Is there a gap in a qubit chain with the move 0100 ↔ 1000?

Each site of an infinite chain has the states |0⟩, |1⟩, and H = Σhᵢ, where hᵢ acts on 4 consecutive sites as P₁ + P₂, with orthogonal projectors on
P₁: |0100⟩ − 2|1000⟩
P₂: |0110⟩
Bound Δ, the infimum of the positive spectrum over all finite defects and domain walls between zero-energy states.

All bounds are rounded outwards (lower ones down, upper ones up). The percentage width comes from the printed bounds.

The moves conserve the count N(1). Up to period 3, the repeating patterns on which no term acts are 0, 1 and 01.

Upper bounds. H maps a finite defect in such patterns only to other shapes and positions of it, and any positive level among these is at least Δ (z is the Bloch phase per step, tried at ±1). A search of hundreds of defects for low levels gave these examples:
- …000 1 000… only hops, in steps of 1. On it 5H = 5 − 2z − 2z⁻¹. At z = 1 this is 1/5.
- …1010 0 111… and …0101 1000 111… form a closed class, which stays in place. On it 5H = [[1,−2], [−2,9]]. Here the lowest level is (5 − 2√5)/5 ≤ 0.1056.
- …111 00000 111… belongs to a closed class of 7 shapes, which stays in place. Here the lowest level is at most 0.01574.
- …000 100100 111… reaches more than 1000 shapes. Keeping 3, 10, 40, 200, 1000 of them, always adding the narrowest neighbour (widths up to 6, 8, 12, 23, 48), and minimizing ⟨H²⟩/⟨H⟩, which ignores zero modes, gives Δ ≤ 0.774, 0.176, 0.0169, 0.0157196, 0.0157196.

On 5 sites, h₁+h₂ splits the strings on which it acts into connected classes:
00100 01000 10000: [[1,−2,0], [−2,5,−2], [0,−2,4]]/5, eigenvalues 0, 3/5, 7/5
00110 (and 3 more with this spectrum): 1
01001 10001 (and 1 more with this spectrum): [[1,−2], [−2,4]]/5, eigenvalues 0, 1

On 7 sites, h₁+h₂+h₃+h₄ has these lowest classes:
0000100 0001000 0010000 0100000 1000000: [[1,−2,0,0,0], [−2,5,−2,0,0], [0,−2,5,−2,0], [0,0,−2,5,−2], [0,0,0,−2,4]]/5, characteristic polynomial x(25x² − 40x + 11)(25x² − 60x + 31), eigenvalues 0, (4 − √5)/5, (6 − √5)/5, (4 + √5)/5, (6 + √5)/5
0000110 (and 22 more with this spectrum): 1
0001001 0010001 0100001 1000001: [[1,−2,0,0], [−2,5,−2,0], [0,−2,5,−2], [0,0,−2,4]]/5, characteristic polynomial x(x − 1)(25x² − 50x + 17), eigenvalues 0, (5 − 2√2)/5, 1, (5 + 2√2)/5
0010010 0100010 1000010 (and 3 more with this spectrum): [[1,−2,0], [−2,5,−2], [0,−2,4]]/5, eigenvalues 0, 3/5, 7/5
0010100 0011000 (and 2 more with this spectrum): [[1,−2], [−2,9]]/5, characteristic polynomial 5x² − 10x + 1, eigenvalues (5 − 2√5)/5, (5 + 2√5)/5
0100100 0101000 0110000 1000100 1001000 1010000 1100000: [[2,−2,0,−2,0,0,0], [−2,5,−2,0,0,0,0], [0,−2,9,0,0,0,0], [−2,0,0,5,−2,0,0], [0,0,0,−2,5,−2,0], [0,0,0,0,−2,5,−2], [0,0,0,0,0,−2,4]]/5, eigenvalues 0.0157, 0.346, 0.710, 1, …
0110100 0111000: [[6,−2], [−2,4]]/5, characteristic polynomial 5x² − 10x + 4, eigenvalues (5 − √5)/5, (5 + √5)/5

Lower bounds. Let εₘ be the least nonzero level of m consecutive terms with open ends. Terms more than 3 apart commute, so their products are ≥ 0, and ‖h‖ ≤ 1. Squaring the block and adding its translates, as Knabe did, then gives Δ ≥ (mεₘ − 3²)/(m − 3), which no length below makes positive. More flexibly, a semidefinite program makes Σᵢⱼhᵢhⱼ/(m − |i − j|) − γΣhᵢ/m + Y⊗1 − 1⊗Y ≥ 0 on the block, where Y acts on the excited states of m − 1 terms, within each class of strings that they connect. Over all translates Y cancels and only distant products are missing, so H² ≥ γH and Δ ≥ γ.
m | largest matrix | εₘ ≥ | in the class of | unknowns in Y | γ | seconds
4 | 7 | 0.0157 | 0100100 | 30 | fails (≈ −0.20) | 0.07
5 | 12 | 0.0157 | 01001001 | 101 | fails (≈ −0.085) | 0.1
6 | 18 | 0.0157 | 010010010 | 303 | fails (≈ −0.032) | 0.3
7 | 30 | 0.0157 | 0100100101 | 837 | 0.01559 | 3
8 | 55 | 0.0157 | 00000100100 | 2373 | 0.0157195 | 9
9 | 88 | 0.0157 | 000000100100 | – | not run | 0.4

What mattered at m = 7. Each version of that inequality is limited by a worst block state (uncertified), whose products at distance 0, 1, … add up to about the best γ, in units of its energy. With Y = 0 it has 15, 15, 23, 26, 11, 9, 1% of its energy on successive terms (averaged over degenerate states), whereas Y forces equal shares.
version | % of its energy in the leading parts of h | products by distance | γ
Y = 0 | P₁: 58, P₂: 42 | 1.000, −0.177, −1.140, −0.028, ≈0, ≈0, ≈0 | none
no products beyond distance 3 | P₁: 67, P₂: 33 | 1.000, −0.094, −0.618, −0.293 | none
full | P₁: 59, P₂: 41 | 1.0000, −0.1718, −0.8008, −0.0119, ≈0, ≈0, ≈0 | 0.01559

So 0.0157195 ≤ Δ ≤ 0.0157196, a width of under 0.001% of the upper bound.